Width of the first band of the optical superlattice 2 cos 2x − 3 cos 4x − 2 cos 6x + 3 cos 8x

An atom on the infinite line has H = −d²/dx² + V with V = 2 cos 2x − 3 cos 4x − 2 cos 6x + 3 cos 8x, of period π, in recoil units. Bound the width of band 1, counting the lowest as 1.

Bounds are rounded outwards (lower ones down, upper ones up). Percentages, and bounds on the width for this V, come from the printed numbers.

V is even, so by Floquet theory gap n lies between the levels aₙ and bₙ that grow out of cos nx and sin nx. Band 1 runs from a₀ to min(a₁, b₁), and bounding all three as below shows that these are a₀ and b₁. Subdividing the period proves V ≥ v = −5.92, against −10 from the amplitudes alone.

a₀ is the lowest level among 1, cos 2x, cos 4x, …, where
V × 1 = 2 cos 2x − 3 cos 4x − 2 cos 6x + 3 cos 8x
V cos 2x = 1 − 1.5 cos 2x − cos 8x + 1.5 cos 10x
V cos 4x = −1.5 + 1.5 cos 4x + cos 6x − 1.5 cos 8x − cos 10x + 1.5 cos 12x
V cos 6x = −1 + cos 4x + cos 8x − 1.5 cos 10x − cos 12x + 1.5 cos 14x
V cos 8x = 1.5 − cos 2x − 1.5 cos 4x + cos 6x + cos 10x − 1.5 cos 12x − cos 14x + 1.5 cos 16x
Twice the mean of f(H − E)g, for f and g up to cos 8x, is the matrix

  [−2E, 2, −3, −2, 3]
  [2, 2.5 − E, 0, 0, −1]
  [−3, 0, 17.5 − E, 1, −1.5]
  [−2, 0, 1, 36 − E, 1]
  [3, −1, −1.5, 1, 64 − E]

At E = −0.957 its pivots in Gaussian elimination (exact in sign) are 1.91, 1.37, 6.57, 24.4 and −0.0600. As one is negative, min–max gives a₀ < −0.957. On the omitted waves H − E ≥ q² + v − E, where q ≥ 10 is the wave number. So the Schur complement is at least the matrix minus Σ uuᵀ/(q² + v − E), with u each wave's column of couplings. For the lower bound take E = −0.9635:

omitted | u | denominator
cos 10x | (0, 1.5, −1, −1.5, 1) | 100 − 5.92 + 0.9635 = 95.0435
cos 12x | (0, 0, 1.5, −1, −1.5) | 144 − 5.92 + 0.9635 = 139.0435
cos 14x | (0, 0, 0, 1.5, −1) | 196 − 5.92 + 0.9635 = 191.0435
cos 16x | (0, 0, 0, 0, 1.5) | 256 − 5.92 + 0.9635 = 251.0435

The entries that change are
(2, 2): 3.4635 − 2.25/95.0435 ≈ 3.4398266
(2, 3): 0 + 1.5/95.0435 ≈ 0.0157822
(2, 4): 0 + 2.25/95.0435 ≈ 0.0236734
(2, 5): −1 − 1.5/95.0435 ≈ −1.0157822
(3, 3): 18.4635 − 1/95.0435 − 2.25/139.0435 ≈ 18.4367965
(3, 4): 1 − 1.5/95.0435 + 1.5/139.0435 ≈ 0.9950057
(3, 5): −1.5 + 1/95.0435 + 2.25/139.0435 ≈ −1.4732965
(4, 4): 36.9635 − 2.25/95.0435 − 1/139.0435 − 2.25/191.0435 ≈ 36.9208572
(4, 5): 1 + 1.5/95.0435 − 1.5/139.0435 + 1.5/191.0435 ≈ 1.0128459
(5, 5): 64.9635 − 1/95.0435 − 2.25/139.0435 − 1/191.0435 − 2.25/251.0435 ≈ 64.9225995

The pivots become 1.93, 1.36, 6.59, 24.3 and 0.0317. As none is negative, a₀ ≥ −0.9635.

b₁ is the lowest level among sin x, sin 3x, sin 5x, …, where
V sin x = −sin x + 2.5 sin 3x − 0.5 sin 5x − 2.5 sin 7x + 1.5 sin 9x
V sin 3x = 2.5 sin x + sin 3x − 0.5 sin 5x − 1.5 sin 7x − sin 9x + 1.5 sin 11x
V sin 5x = −0.5 sin x − 0.5 sin 3x + sin 7x − 1.5 sin 9x − sin 11x + 1.5 sin 13x
V sin 7x = −2.5 sin x − 1.5 sin 3x + sin 5x + sin 9x − 1.5 sin 11x − sin 13x + 1.5 sin 15x
V sin 9x = 1.5 sin x − sin 3x − 1.5 sin 5x + sin 7x + sin 11x − 1.5 sin 13x − sin 15x + 1.5 sin 17x
Up to sin 9x the matrix is

  [−E, 2.5, −0.5, −2.5, 1.5]
  [2.5, 10 − E, −0.5, −1.5, −1]
  [−0.5, −0.5, 25 − E, 1, −1.5]
  [−2.5, −1.5, 1, 49 − E, 1]
  [1.5, −1, −1.5, 1, 81 − E]

At E = −0.7186 its pivots are 0.719, 2.02, 24.6, 14.3 and −0.0373. As one is negative, b₁ < −0.7186. For the lower bound take E = −0.7203:

omitted | u | denominator
sin 11x | (0, 1.5, −1, −1.5, 1) | 121 − 5.92 + 0.7203 = 115.8003
sin 13x | (0, 0, 1.5, −1, −1.5) | 169 − 5.92 + 0.7203 = 163.8003
sin 15x | (0, 0, 0, 1.5, −1) | 225 − 5.92 + 0.7203 = 219.8003
sin 17x | (0, 0, 0, 0, 1.5) | 289 − 5.92 + 0.7203 = 283.8003

The entries that change are
(2, 2): 10.7203 − 2.25/115.8003 ≈ 10.70087
(2, 3): −0.5 + 1.5/115.8003 ≈ −0.48705
(2, 4): −1.5 + 2.25/115.8003 ≈ −1.48057
(2, 5): −1 − 1.5/115.8003 ≈ −1.01295
(3, 3): 25.7203 − 1/115.8003 − 2.25/163.8003 ≈ 25.69793
(3, 4): 1 − 1.5/115.8003 + 1.5/163.8003 ≈ 0.99620
(3, 5): −1.5 + 1/115.8003 + 2.25/163.8003 ≈ −1.47763
(4, 4): 49.7203 − 2.25/115.8003 − 1/163.8003 − 2.25/219.8003 ≈ 49.68453
(4, 5): 1 + 1.5/115.8003 − 1.5/163.8003 + 1.5/219.8003 ≈ 1.01062
(5, 5): 81.7203 − 1/115.8003 − 2.25/163.8003 − 1/219.8003 − 2.25/283.8003 ≈ 81.68545

The pivots become 0.720, 2.02, 24.6, 14.3 and 0.105. As none is negative, b₁ ≥ −0.7203.

So 0.2367 ≤ b₁ − a₀ ≤ 0.2449. With other numbers of waves in each sector:

waves | a₀ | b₁ | uncertainty/width | time
1 | [−2.8, 0.1] | [−1.6, 0.1] | 1894% | 4 ms
2 | [−1.13, −0.63] | [−0.74, −0.59] | 268% | 7 ms
3 | [−0.98, −0.84] | [−0.74, −0.59] | 119% | 2 ms
4 | [−0.971, −0.881] | [−0.723, −0.682] | 54% | 3 ms
5 | [−0.9635, −0.9570] | [−0.7203, −0.7186] | 3.4% | 3 ms
6 | [−0.96312, −0.96284] | [−0.720174, −0.720139] | 0.13% | 3 ms
7 | [−0.963104, −0.963062] | [−0.720174, −0.720140] | 0.031% | 2 ms
8 | [−0.963103, −0.963089] | [−0.7201726, −0.7201680] | 0.0077% | 2 ms
9 | [−0.96310247, −0.96310189] | [−0.72017249, −0.72017237] | 0.00029% | 2 ms

The width therefore lies in [0.24292940, 0.24293010], about 24% of the free value 1 − 0.

A band's Wannier function is centred on x = 0 if its two edges have the same parity, and on π/2 otherwise (Kohn, Zak). Certified with up to 24 waves, and rounded outwards:

band | bottom | top | centre
1 | a₀ ≥ −0.97 | b₁ ≤ −0.72 | π/2
2 | a₁ ≥ 1.69 | a₂ ≤ 3.07 | 0
3 | b₂ ≥ 4.72 | a₃ ≤ 7.55 | π/2

Changing one amplitude:

amplitude of cos 8x | width of band 1
−3 | [0.261, 0.262]
0 | [0.254, 0.255]
1.5 | [0.249, 0.250]
3 | [0.242, 0.243]
6 | [0.226, 0.227]
9 | [0.206, 0.207]